Moment hierarchy for the spin-1/2 Heisenberg model on a bond-depleted face-centred cubic lattice, J = (1, 0.2, 1)

Spins 1/2 sit on an infinite face-centred cubic lattice with 2/9 of its bonds removed. Its 3D cell has three sites (A, B1, B2), and B1(−1,0,0) is B1 shifted by (−1,0,0) cells. Each cell's 14 bonds form three symmetry classes:
class 1, J₁ = 1: A–B1, A–B1(−1,0,0), A–B1(0,−1,0), A–B1(−1,−1,0), A–B2, A–B2(−1,0,0), A–B2(0,−1,0), A–B2(−1,−1,0) (making sheets)
class 2, J₂ = 0.2: B1–B2(0,0,1), B1–B2(1,0,1), B1–B2(0,1,1), B1–B2(1,1,1) (making sheets)
class 3, J₃ = 1: A–A(1,0,0), A–A(0,1,0) (making sheets)
H = Σ J Sᵢ·Sⱼ counts each bond once, with ħ = 1. Bound the ground-state energy per site, e.

Bounds and proved ranges are rounded outwards (lower ends down, upper ends up), and a tiny safety margin can shift even round values. Gaps and percentages come from the printed numbers.

Let c₁, c₂, c₃ be the means of ⟨S·S⟩ over each class. Then e = (8/3)c₁ + (4/15)c₂ + (2/3)c₃. Squares give a first bound. Their four-spin terms cancel by S×S = iS, and an unbonded pair is given its extreme S·S.
Let S be A's spin, and L₁ the sum over B1, B1(−1,0,0), B1(0,−1,0), B1(−1,−1,0), B2, B2(−1,0,0), B2(0,−1,0), B2(−1,−1,0) and L₃ the sum over A(1,0,0), A(−1,0,0), A(0,1,0), A(0,−1,0). For U = −5S − 0.5 L₁ − 0.2 L₃ + iS×(L₁ + 0.5 L₃) and V = 2.5 + S·(L₁ + 0.5 L₃),
  0 ≤ U†·U + V² = 25 + 18S·L₁ + 9.05 S·L₃ + L₁² + 0.95 L₁·L₃ + 0.2275 L₃².
On average S·L₁ = 8c₁, S·L₃ = 4c₃, L₁² ≤ 20, L₁·L₃ ≤ 4 + 16c₁ and L₃² ≤ 6, so 159.2 c₁ + 36.2 c₃ ≥ −50.165.
Let S be B1's spin, and L₁ the sum over A, A(1,0,0), A(0,1,0), A(1,1,0) and L₂ the sum over B2(0,0,1), B2(1,0,1), B2(0,1,1), B2(1,1,1). For U = −2.7 S − 0.5 L₁ − 0.1 L₂ + iS×(L₁ + 0.2 L₂) and V = 1.4 + S·(L₁ + 0.2 L₂),
  0 ≤ U†·U + V² = 7.4275 + 8.9 S·L₁ + 2.1 S·L₂ + L₁² + 0.4 L₁·L₂ + 0.04 L₂².
On average S·L₁ = 4c₁, S·L₂ = 4c₂, L₁² ≤ 4 + 8c₃, L₁·L₂ ≤ 4 and L₂² ≤ 6, so 35.6 c₁ + 8.4 c₂ + 8c₃ ≥ −13.2675.
Multiplying by 0.009651 and 2/63 and adding gives e ≥ −0.90534 + R, with the remainder R = 0.00007 c₁ + 0.06334 c₃ (rounded away from zero). Since c₁ ≥ −3/4 and c₃ ≥ −3/4, R ≥ −0.04756. So e ≥ −0.9529.

Any state bounds e from above. These repeat a unit along the given cell vectors, perhaps with commuting or disjoint gates on top, so that interval arithmetic can evaluate them on the infinite lattice.
optimized unit | repeated by | e ≤
six unentangled spins | (1,1,2) (1,0,0) (0,1,0) | −0.5666
six spins with 28 commuting gates exp(−iθSᶻSᶻ), one a bond, in local axes | (1,1,2) (1,0,0) (0,1,0) | −0.7022
one 12-site cluster | (1,1,2) (1,1,0) (1,−1,0) | −0.6530
one 12-site cluster joined by three 4-site gates | (1,1,2) (1,1,0) (1,−1,0) | −0.6849

The matrix ⟨P†Q⟩ over any list of operators is positive semidefinite in every state. A ground state averaged over symmetries keeps its energy, so entries can be equated under translations and 16 point operations, and many vanish or coincide by spin symmetries and time reversal. Optimizing over the remaining entries, or moments, is a semidefinite program, whose dual certificate is verified in interval arithmetic. Lists are centred on A and B1, with 1 included, and reach is the sum of an operator's sites' distances from the centre, in bonds. For example, with A, B1, A(1,0,0) as sites 0 to 2, the matrix's real part, summed over components, includes
P \ Q | S₀ | S₁ | S₂ | iS₀×S₁ | iS₀×S₂
S₀ | 3/4 | c₁ | c₃ | −c₁ | −c₃
S₁ | c₁ | 3/4 | c₁ | c₁ | 0
S₂ | c₃ | c₁ | 3/4 | 0 | c₃
iS₀×S₁ | −c₁ | c₁ | 0 | 3/8 − (1/2)c₁ | (1/2)c₁
iS₀×S₂ | −c₃ | 0 | c₃ | (1/2)c₁ | 3/8 − (1/2)c₃

rung | operators added (how many at each centre) | moments | e ≥ | relative gap to −0.7022 | uncertified c₁, c₂, c₃ | seconds
1 | Sᵢ to reach 1 (13+9) | 14 | −1.7001 | 142% | −0.75, −0.75, 0.75 | <0.1
2 | Sᵢ to reach 3 (147+135) | 168 | −1.7001 | 142% | −0.75, −0.75, 0.75 | 0.5
3 | Sᵢ·Sⱼ on bonds to reach 2 (28+12) | 190 | −1.0257 | 46% | −0.33, −0.45, −0.04 | 0.6
4 | Sᵢ×Sⱼ on bonds to reach 2 (28+12) | 228 | −0.7733 | 10% | −0.30, −0.24, 0.13 | 0.8
5 | rank-2 SᵢSⱼ on bonds to reach 2 (28+12) | 228 | −0.7733 | 10% | −0.30, −0.24, 0.13 | 0.7
6 | products of spins two steps apart to reach 2 (276+174) | 1106 | −0.7447 | 6.1% | −0.30, −0.25, 0.17 | 4
7 | Sᵢ·Sⱼ on bonds to reach 4 (160+124); Sᵢ×Sⱼ on bonds to reach 4 (160+124); rank-2 SᵢSⱼ on bonds to reach 4 (160+124) | 4226 | −0.7432 | 5.8% | −0.30, −0.24, 0.17 | 43
Rank 2 is the symmetric traceless part of the tensor product, and pairs two steps apart get all three products. The levels of a four-arm star require 4c₂ ≥ −1.5, but rungs 1, 2 and 3 have −3.00, −3.00 and −1.80. Rung 4 has −0.96.

Starting from rung 6's −0.7447, each group of operators is either dropped or extended by one shell, and the extensions' gains were used to choose rung 7:
operators | e ≥ if dropped | next reach (how many) | moments | e ≥ if extended
Sᵢ | −0.7532 | not run | – | –
Sᵢ·Sⱼ on bonds | −0.7447 | 3 (96+76) | 1648 | −0.7447
Sᵢ×Sⱼ on bonds | −0.7491 | 3 (96+76) | 2153 | −0.7433
rank-2 SᵢSⱼ on bonds | −0.7447 | 3 (96+76) | 2653 | −0.7447
products of spins two steps apart | −0.7733 | not run | – | –
Dropping products of spins two steps apart costs most, 0.0286 or 67% of that rung's gap. Of the extensions that were run, that of Sᵢ×Sⱼ on bonds gains most, 0.0014 or 3.3% of that rung's gap. Adding Sᵢ·Sⱼ on bonds gained 0.6744 at first, but none of that is lost by dropping them now.

Rung 7 raises the −0.9529 worked out above to −0.7432, with a separate certificate that isn't printed. So −0.7432 ≤ e ≤ −0.7022, which is 0.1356 to 0.1766 below the unentangled state's −0.5666. Diagonalizing 18 sites with periods (2,1,0) (2,−2,0) (1,0,1) gives an uncertified −0.6119, which the upper bound rules out for the infinite lattice. Minimizing and maximizing a mean under rung 6 and e ≤ −0.7022 bounds it too.
symmetry-averaged mean | rung 7, uncertified | best trial state | proved range
c₁ | −0.297 | −0.294 | −0.306 to −0.220
c₂ | −0.243 | −0.232 | −0.305 to −0.073
c₃ | 0.170 | 0.214 | −0.061 to 0.240
S·S on A–B2(0,0,1) (2 steps) | 0.192 | not run | ≥ 0.020
S·S on A–A(1,1,0) (2 steps) | 0.172 | not run | 0.041 to 0.239
S·S on A–A(0,0,1) (3 steps) | −0.155 | not run | −0.280 to 0.036
S·S on A–B1(1,1,0) (3 steps) | −0.180 | not run | not run

At other values of J₂, rung 6 and a state with commuting gates, its repeating unit and angles chosen afresh for each row, give these bounds, beside the rung's uncertified means:
J₂ | e ≥ | e ≤ | relative gap | c₁ | c₂ | c₃ | S·S on A–B2(0,0,1)
−0.4 | −0.7935 | −0.7573 | 4.8% | −0.30 | 0.22 | 0.17 | −0.20
−0.2 | −0.7367 | −0.6997 | 5.3% | −0.30 | 0.21 | 0.17 | −0.18
0 | −0.6827 | −0.6433 | 6.1% | −0.30 | 0.0001 | 0.16 | −0.0001
0.4 | −0.8130 | −0.7663 | 6.1% | −0.29 | −0.26 | 0.17 | 0.20
0.6 | −0.8846 | −0.8344 | 6.0% | −0.29 | −0.27 | 0.17 | 0.21
1 | −1.0344 | −0.9784 | 5.7% | −0.28 | −0.29 | 0.16 | 0.22